When does the finite-range well (1 − r⁴)² first bind in the s wave? Pointwise and averaged bounds

Take H = −∇² − g v(r) (ħ = 1, mass ½) in the continuum in three dimensions, with v(r) = (1 − r⁴)² for r < 1 and v = 0 beyond. Bound states with ℓ = 0 appear at g = g₁, g₂, …. Write the radial function at zero energy as f, and bound g₁ by iterating from f₀ = 1. Compare the start 1 − r/2, and the case of ℓ = 1.

Bounds are rounded outwards (lower ones down, upper ones up), and Temple's parameter ρ is rounded down. Errors and gaps come from the printed numbers.

Let h = Gf be the bounded solution of −h″ − 2h′/r = v f on r ≤ 1 with h′(1) = −h(1), which joins on to the radial function 1/r outside. G has a positive kernel and eigenvalues 1/gⱼ, so g₁ lies between the extremes of f/Gf for any positive f (Collatz–Wielandt). Put fₙ₊₁ = Gfₙ.

v f₀ = 1 − 2r⁴ + r⁸
f₁ = 4/15 − r²/6 + r⁶/21 − r¹⁰/110
f₀/f₁ has its minimum 1/(4/15) = 15/4 = 3.75 at r = 0, and has its maximum 1/(32/231) = 231/32 = 7.21875 at r = 1. Indeed f₀ − (15/4)f₁ = r²(385 − 110r⁴ + 21r⁸)/616 ≥ 0.
v f₁ = 4/15 − r²/6 − 8r⁴/15 + 8r⁶/21 + 4r⁸/15 − 313r¹⁰/1155 + 76r¹⁴/1155 − r¹⁸/110
f₂ = 1343/23100 − 2r²/45 + r⁴/120 + 4r⁶/315 − r⁸/189 − 2r¹⁰/825 + 313r¹²/180180 − 19r¹⁶/78540 + r²⁰/46200
f₁/f₂ has its minimum (4/15)/(1343/23100) = 6160/1343 ≈ 4.5867 at r = 0, and has its maximum (32/231)/(65536/2297295) = 9945/2048 ≈ 4.8560 at r = 1. Then f₃ is found in the same way, but not written out.

G is symmetric, so aᵢ₊ⱼ = ∫₀¹ r² v fᵢ fⱼ dr depends only on i + j, and each aₖ/aₖ₊₁ is a Rayleigh quotient above g₁.
a₀ = 1/3 − 2/7 + 1/11 = 32/231 ≈ 0.1385281
a₁ = 4/45 − 1/30 − 8/105 + 8/189 + 4/165 − 313/15015 + 76/19635 − 1/2310 = 65536/2297295 ≈ 0.02852746, a₀/a₁ = 9945/2048 ≈ 4.855957
a₂ ≈ 0.00599498933, a₁/a₂ = 31293570/6576281 ≈ 4.758551
a₃ ≈ 0.00126243058, a₂/a₃ ≈ 4.748768
a₄ ≈ 0.000265906916, a₃/a₄ ≈ 4.747641

Temple's inequality needs a number ρ ≤ g₂. Here Tr G = ∫₀¹ r v dr = 4/15 ≈ 0.26667, so g₁ ≤ a₁/a₂ ≤ 4.759 gives g₂ ≥ 1/(4/15 − 1/4.759) ≥ 17.6. With ρ = 17.6, g₁ ≥ (ρaₖ₊₁ − aₖ)/(ρaₖ₊₂ − aₖ₊₁) if the numerator is positive, and k = 0 gives about 0.363555/0.0769843. The row for fₙ gives the extremes of fₙ₋₁/fₙ, and then Temple's lower and Rayleigh's upper bound from the unrounded moments up to a₂ₙ, each pair with its relative gap.

iterate | least ratio | greatest | gap/g₁ | Temple | Rayleigh | gap/g₁
f₁ | 3.75 | 7.22 | 73% | 4.722 | 4.759 | 0.78%
f₂ | 4.58 | 4.86 | 5.9% | 4.74722 | 4.74765 | 0.0091%
f₃ | 4.725 | 4.759 | 0.72% | 4.7474838 | 4.7474900 | 0.00013%

A validated node count gives 4.74748764 < g₁ < 4.74748765, and g₂ ≈ 38.91. Measured from the middle of that interval, the last step divided the least ratio's error by 7.4 and Rayleigh's by 69. Knowing g₂ ≥ 38.9 would raise Temple's bound at f₂ to 4.7474844, and cut its error from 0.0056% to 0.000068%.

Starting instead from f₀ = 1 − r/2:
v f₀ = 1 − r/2 − 2r⁴ + r⁵ + r⁸ − r⁹/2
f₁ = 76/385 − r²/6 + r³/24 + r⁶/21 − r⁷/56 − r¹⁰/110 + r¹¹/264
f₀/f₁ has an interior minimum just above 4.6 at r ≈ 0.39, and has its maximum (1/2)/(179/1848) = 924/179 ≈ 5.1620 at r = 1.
v f₁ = 76/385 − r²/6 + r³/24 − 152r⁴/385 + 8r⁶/21 − 17r⁷/168 + 76r⁸/385 − 313r¹⁰/1155 + 25r¹¹/308 + 76r¹⁴/1155 − 47r¹⁵/1848 − r¹⁸/110 + r¹⁹/264
f₂ = 1915307/45945900 − 38r²/1155 + r⁴/120 − r⁵/720 + 76r⁶/8085 − r⁸/189 + 17r⁹/15120 − 38r¹⁰/21175 + 313r¹²/180180 − 25r¹³/56056 − 19r¹⁶/78540 + 47r¹⁷/565488 + r²⁰/46200 − r²¹/121968
f₁/f₂ has an interior minimum just above 4.731 at r ≈ 0.25, and has its maximum (179/1848)/(7187057/353783430) ≈ 4.7680 at r = 1.
a₀ = 1/3 − 1/4 + 1/20 − 2/7 + 1/4 − 1/18 + 1/11 − 1/12 + 1/52 = 12409/180180 ≈ 0.06887002
a₁ ≈ 0.014492928, a₀/a₁ ≈ 4.751974
a₂ ≈ 0.0030525317, a₁/a₂ ≈ 4.747839
So a₁/a₂ gives g₁ ≤ 4.74784, an error of 0.0074% instead of 0.24%, and f₁/f₂ lies between 4.731 and 4.769, a gap of 0.80% instead of 5.9%.

For ℓ = 1, the radial function is r f, −h″ − 4h′/r = v f with h′(1) = −3h(1), and aᵢ₊ⱼ = ∫₀¹ r⁴ v fᵢ fⱼ dr. From f₀ = 1:
v f₀ = 1 − 2r⁴ + r⁸
f₁ = 4/45 − r²/10 + r⁶/27 − r¹⁰/130
f₀/f₁ has its minimum 1/(4/45) = 45/4 = 11.25 at r = 0, and has its maximum 1/(32/1755) = 1755/32 = 54.84375 at r = 1. Indeed f₀ − (45/4)f₁ = r²(351 − 130r⁴ + 27r⁸)/312 ≥ 0.
v f₁ = 4/45 − r²/10 − 8r⁴/45 + 32r⁶/135 + 4r⁸/45 − 319r¹⁰/1755 + 92r¹⁴/1755 − r¹⁸/130
f₂ = 1693/315900 − 2r²/225 + r⁴/280 + 4r⁶/1215 − 4r⁸/1485 − 2r¹⁰/2925 + 319r¹²/315900 − 23r¹⁶/133380 + r²⁰/59800
f₁/f₂ has its minimum (4/45)/(1693/315900) = 28080/1693 ≈ 16.586 at r = 0, and has its maximum (32/1755)/(2154496/2657429775) = 1514205/67328 ≈ 22.490 at r = 1.
a₀ = 1/5 − 2/9 + 1/13 = 32/585 ≈ 0.05470085
a₁ = 4/225 − 1/70 − 8/405 + 32/1485 + 4/585 − 319/26325 + 92/33345 − 1/2990 = 2154496/885809925 ≈ 0.002432233, a₀/a₁ = 1514205/67328 ≈ 22.48997
a₂ ≈ 0.00011931885, a₁/a₂ ≈ 20.38431
a₃ ≈ 5.9773431×10⁻⁶, a₂/a₃ ≈ 19.96185
a₄ ≈ 3.0101567×10⁻⁷, a₃/a₄ ≈ 19.85725
Tr G² = 89/31590 ≈ 0.0028173 and g₁ ≤ a₁/a₂ ≤ 20.39 allow ρ = 49.2. Temple's quotient at f₂ is about 0.000174766/(8.83263×10⁻⁶), so the moments give 19.786 ≤ g₁ ≤ 19.858, while f₁/f₂ lies between 16.5 and 22.5. These gaps are 0.36% and 30% of the node count's g₁ ≈ 19.82.